Testing a local energy with a kink for a quadratic-plus-sextic potential on the line

(a) A particle on the line has H = −d²/dx² + V with V = x⁶/2 − 4x² (ħ²/2m = 1). E₀ is its lowest energy. It is claimed that ξ = exp(2|x| − 5x²/6 − |x|³/18) has Hξ/ξ ≥ C = −5/2 for x ≠ 0, and hence that E₀ ≥ C. Check the argument and its conclusion.
(b) As in (a), with V = 2x⁶ − 4x², ξ = exp(2|x| − 17x²/10 + 2|x|³/15) and C = −3/5.

Bounds are rounded outwards (lower ones down, upper ones up). Gaps and percentages come from the rounded numbers as printed.

(a) The ground state has no node, so work among even states. By symmetry all formulas are written for x > 0.

With W = −ξ′/ξ = x²/6 + 5x/3 − 2 and U = V + W′ − W²,
  W′ = x/3 + 5/3 and W² = x⁴/36 + 5x³/9 + 19x²/9 − 20x/3 + 4
  U = x⁶/2 − x⁴/36 − 5x³/9 − 55x²/9 + 7x − 7/3
  U + 5/2 = x⁶/2 − x⁴/36 − 5x³/9 − 55x²/9 + 7x + 1/6 = x(x − 4/3)²(x³/2 + 4x²/3 + 95x/36 + 37/9) + (13/81)(x − 25/26)² + 77/4212 ≥ 0
so the premise is right. But W jumps from 2 to −2 at the origin, which adds −4δ(x) to U. The argument proves only H + 4δ(x) ≥ −5/2.

For real W(x), integrating ‖ψ′ + Wψ‖² by parts gives H = A†A + U, with A = d/dx + W and U = V + W′ − W² (W(0) = 0 leaves no boundary term). As A†A ≥ 0, E₀ ≥ inf U, and a number lies under U if the difference can be written with no negative term. With W = bx² + ax, U = x⁶/2 − b²x⁴ − 2abx³ − (a² + 4)x² + 2bx + a, and inf U is largest near a = −1.88 and b = 1.89. For W = 2x² − 2x,
  W′ = 4x − 2 and W² = 4x⁴ − 8x³ + 4x²
  U = x⁶/2 − 4x⁴ + 8x³ − 8x² + 4x − 2
  U + 2 = x⁶/2 − 4x⁴ + 8x³ − 8x² + 4x = x(x − 4/3)²[(11/51)(x − 34/11)² + x³/2 + 19x²/17] + (4/297)x(x − 5)² ≥ 0
so E₀ ≥ −2. That exceeds C, so the conclusion happens to be true.

Upper bound. The mean energy of any trial state is at least E₀. The state ψ = e^(−ax²/2) has ⟨xⁿ⁺²⟩/⟨xⁿ⟩ = (n + 1)/(2a), and kinetic energy a/2. So ⟨H⟩ = a/2 + 15/(16a³) − 2/a, which has a minimum near a = 1.05, and a = 1 gives E₀ ≤ 1/2 + 15/16 − 2 = −9/16 < −0.56.

A more flexible state does better. Take ψ = (1 + 2x²)φ with φ = e^(−x²), so that ψ′/φ = 2x − 4x³. Averaging over the normalized φ², ⟨xⁿ⁺²⟩/⟨xⁿ⟩ = (n + 1)/4, so ⟨x²⟩ = 1/4, ⟨x⁴⟩ = 3/16, ⟨x⁶⟩ = 15/64, ⟨x⁸⟩ = 105/256 and ⟨x¹⁰⟩ = 945/1024. Then
  norm = ⟨4x⁴ + 4x² + 1⟩ = 3/4 + 1 + 1 = 11/4
  kinetic = ⟨16x⁶ − 16x⁴ + 4x²⟩ = 15/4 − 3 + 1 = 7/4
  potential = ⟨2x¹⁰ + 2x⁸ − 31x⁶/2 − 16x⁴ − 4x²⟩ = 945/512 + 105/128 − 465/128 − 3 − 1 = −2543/512
and E₀ ≤ (7/4 − 2543/512)/(11/4) = −1647/1408 < −1.16.

So −2.00 ≤ E₀ ≤ −1.16, a gap of 28% of the zero-point energy (2.98). Numerically (uncertified) E₀ ≈ −1.377. On the same scale the lower bound misses it by 21%, and the upper bounds −0.56 and −1.16 by 27% and 7.3%. C = −2.5 lies below the numerical E₀ by 38% of that scale.

(b) With W = −ξ′/ξ = −2x²/5 + 17x/5 − 2 and U = V + W′ − W²,
  W′ = 17/5 − 4x/5 and W² = 4x⁴/25 − 68x³/25 + 329x²/25 − 68x/5 + 4
  U = 2x⁶ − 4x⁴/25 + 68x³/25 − 429x²/25 + 64x/5 − 3/5
  U + 3/5 = x(x − 1)²(2x³ + 4x² + 146x/25 + 87/20) + (121/20)x(x − 13/11)² ≥ 0
so the premise is right. But W jumps from 2 to −2 at the origin, which adds −4δ(x) to U. The argument proves only H + 4δ(x) ≥ −3/5.

With W = ax³, U = (2 − a²)x⁶ + (3a − 4)x², and inf U is largest near a = 1.33. For W = 4x³/3,
  W′ = 4x² and W² = 16x⁶/9
  U = 2x⁶/9
  U = 2x⁶/9 ≥ 0
so E₀ ≥ 0. That exceeds C, so the conclusion happens to be true.

Upper bound. The state ψ = e^(−ax²/2) has ⟨xⁿ⁺²⟩/⟨xⁿ⟩ = (n + 1)/(2a), and kinetic energy a/2. So ⟨H⟩ = a/2 + 15/(4a³) − 2/a, which has a minimum near a = 1.77, and a = 2 gives E₀ ≤ 1 + 15/32 − 1 = 15/32 < 0.469.

A more flexible state does better. Take ψ = (1 + 2x²)φ with φ = e^(−3x²/2), so that ψ′/φ = x − 6x³. Averaging over the normalized φ², ⟨xⁿ⁺²⟩/⟨xⁿ⟩ = (n + 1)/6, so ⟨x²⟩ = 1/6, ⟨x⁴⟩ = 1/12, ⟨x⁶⟩ = 5/72, ⟨x⁸⟩ = 35/432 and ⟨x¹⁰⟩ = 35/288. Then
  norm = ⟨4x⁴ + 4x² + 1⟩ = 1/3 + 2/3 + 1 = 2
  kinetic = ⟨36x⁶ − 12x⁴ + x²⟩ = 5/2 − 1 + 1/6 = 5/3
  potential = ⟨8x¹⁰ + 8x⁸ − 14x⁶ − 16x⁴ − 4x²⟩ = 35/36 + 35/54 − 35/36 − 4/3 − 2/3 = −73/54
and E₀ ≤ (5/3 − 73/54)/2 = 17/108 < 0.158.

So 0.000 ≤ E₀ ≤ 0.158, a gap of 7.0% of the zero-point energy (2.27). Numerically (uncertified) E₀ ≈ 0.0961. On the same scale the lower bound misses it by 4.2%, and the upper bounds 0.469 and 0.158 by 16% and 2.7%. C = −0.6 lies below the numerical E₀ by 31% of that scale.